A Coulomb centre in an anisotropic trap

A particle in three dimensions has H = p₁² + p₂² + p₃² − 4/r + y²/16 + z², with ħ = 1 and momenta p₁, p₂, p₃ along x, y, z. Enclose its lowest energy E₀.

Bounds are rounded outwards (lower ones down, upper ones up). Gaps and percentages come from the rounded numbers as printed.

Split the coefficient of pᵢ² as sᵢ² + tᵢ². Expanding Σ‖(sᵢ∂ᵢ + κxᵢ/r)ψ‖² ≥ 0 gives Σsᵢ²pᵢ² ≥ (κ/r)Σsᵢ(1 − xᵢ²/r²) − κ², and the last sum is at least that of the two smallest sᵢ, so κ can be set to cancel the Coulomb term. The rest of each kinetic term goes to the trap, as t²p² + w²x² ≥ tw.

All of the kinetic energy: s = (1, 1, 1) needs κ = 4/(1 + 1) = 2, so E₀ ≥ −4.

One share for all axes: s = (24/25, 24/25, 24/25) leaves t = (7/25, 7/25, 7/25), and needs κ = 4/(24/25 + 24/25) = 25/12, so E₀ ≥ −625/144 + 7/100 + 7/25 = −2873/720 > −3.991.

A share for each axis: s = (1, 1, 24/25) leaves t = (0, 0, 7/25), and needs κ = 4/(24/25 + 1) = 100/49, so E₀ ≥ −10000/2401 + 7/25 > −3.885.

A radial state sees the averages over the axes, (−∇² + V) with V = 17r²/48 − 4/r; call the bracket's lowest level ε. The state ψ = e^(−ar) has ⟨rⁿ⁺¹⟩/⟨rⁿ⟩ = (n + 3)/(2a), and kinetic energy a². So ⟨−∇² + V⟩ = a² + 17/(16a²) − 4a, which has a minimum near a = 2.11, and a = 2 gives ε ≤ 4 + 17/64 − 8 = −239/64 < −3.734. Hence E₀ ≤ ε ≤ −239/64 < −3.734.

So −3.885 ≤ E₀ ≤ −3.734, a gap of 3.4% of the kinetic energy (4.39). Numerically (uncertified) E₀ ≈ −3.7687. On the same scale the lower bounds −4.000, −3.991 and −3.885 miss it by 5.3%, 5.1% and 2.6%, and the upper by 0.79%.